Hydrogen in a hard sphere with an electric field and a magnetic field

In atomic units and without spin, H = ½(p + A)² − 1/r + z, with A = ½(−y, x, 0), in the continuum ball r < 2, with ψ = 0 at its wall. Enclose E, the lowest level with L_z = −1. Levels are counted within that sector.

Bounds are rounded outwards (lower ones and floors down, upper ones up). Gaps come from the printed numbers.

Split off U = z + 0.125(x² + y²), which is at least −2 in the ball. The rest, including ½L_z, separates, and local energies bound its first levels:
level | orbital | at least | with U = −2
1 | 2p | 1.076 | −0.924
2 | 3d | 2.827 | 0.827
3 | 4f | 4.842 | 2.842
4 | 3p | 5.769 | 3.769

Try f = r(2 − r)Y(1, −1), where Y(ℓ, m) are normalized spherical harmonics with Condon–Shortley signs.
  zY(1, −1) = r[(√5/5)Y(2, −1)], and ⟨r⟩ = 5/4.
  (x² + y²)Y(1, −1) = r²[(4/5)Y(1, −1) − (2√14/35)Y(3, −1)], and ⟨r²⟩ = 5/3.
With ⟨½p²⟩ = 21/8 and ⟨1/r⟩ = 7/8, E ≤ 2.625 − 0.875 − 0.5 + 1/6 ≤ 1.417, and the variance is 2.696. Temple's bound E ≥ ⟨H⟩ − variance/(ρ − ⟨H⟩) needs a floor ρ under level 2 but above ⟨H⟩, and 0.827 is too low.

To raise it, replace U by sU − 2(1 − s), so that every level rises with s. A floor ρ for one level then stays valid at larger s. There, each negative root of (H − ρ)v = μ(H − ρ)²v in a basis gives a floor ρ + 1/μ for one of the levels below (Lehmann). With 105 polynomials, and each s chosen beforehand from their Ritz values:
s | floor used | new floors, from level 1 | seconds, given the matrices
0.4 | 3.769 for level 4 | −0.094, 1.667, 3.690 | 0.004
1 | 3.690 for level 3 | 1.055, 2.894 | 0.004
With ρ = 2.894 as the floor for level 2, the single function f gives E ≥ 1.4167 − 2.696/1.477 ≥ −0.5. Four orthogonal functions, each normalized, do better:
function | row of H | row of H² | coefficient
r(2 − r)Y(1, −1) | 1.4167, 1.0457, 0.5774, 0 | 4.7030, 15.1457, 3.0547, 1.8367 | 100
r(2 − r)(r − 5/4)Y(1, −1) | 1.0457, 6.7082, 0.2683, 0.4943 | 15.1457, 80.5201, 4.3339, 10.2616 | −19
r²(2 − r)Y(2, −1) | 0.5774, 0.2683, 3.3955, 1.8620 | 3.0547, 4.3339, 21.2052, 50.1434 | −11
r²(2 − r)(r − 7/5)Y(2, −1) | 0, 0.4943, 1.8620, 10.7599 | 1.8367, 10.2616, 50.1434, 224.2457 | 2
That mixture has ⟨H⟩ ≈ 11791.2699/10486 ≈ 1.12448, ⟨H²⟩ ≈ 14846.6271/10486 ≈ 1.41585 and variance 0.1514, so 1.038 ≤ E ≤ 1.125.

Lehmann's lower bound is Temple's for the best mixture. Here it and Ritz's upper bound use polynomials in r, x, y and z that vanish at the wall, and Δ ≈ 1.84 is the distance to level 2.
degree | functions | Lehmann from 2.894 | Ritz | gap/Δ | seconds, given the matrices
2 | 1 | −0.5 | 1.5 | 1.1 | 0.002
3 | 3 | 1.035 | 1.100 | 0.035 | 0.003
4 | 6 | 1.045 | 1.060 | 0.0082 | 0.003
5 | 10 | 1.05508 | 1.05562 | 2.9e-4 | 0.003
6 | 15 | 1.055346 | 1.055397 | 2.8e-5 | 0.003
8 | 28 | 1.05538534 | 1.05538575 | 2.2e-7 | 0.003
The first floor, 0.827, is below E itself.

The best function has ⟨z⟩ ≈ −0.312 (f has 0) and ⟨x² + y²⟩ ≈ 1.07 (f has 1.33), and its largest weights are 0.9145 on Y(1, −1), 0.0821 on Y(2, −1), 0.0033 on Y(3, −1), 7.9e-5 on Y(4, −1) and 1.3e-6 on Y(5, −1) (uncertified).

Scaling the applied fields:
factor | steps in s | level 2's floor before | after | lower | upper
0.1 | 1 | 3.077 | 3.278 | 1.52582 | 1.52583
0.3 | 1 | 2.577 | 3.183 | 1.42425 | 1.42426
0.7 | 1 | 1.577 | 3.010 | 1.21617 | 1.21618
1 | 2 | 0.827 | 2.894 | 1.05538 | 1.05539
1.3 | 2 | 0.077 | 2.789 | 0.89002 | 0.89003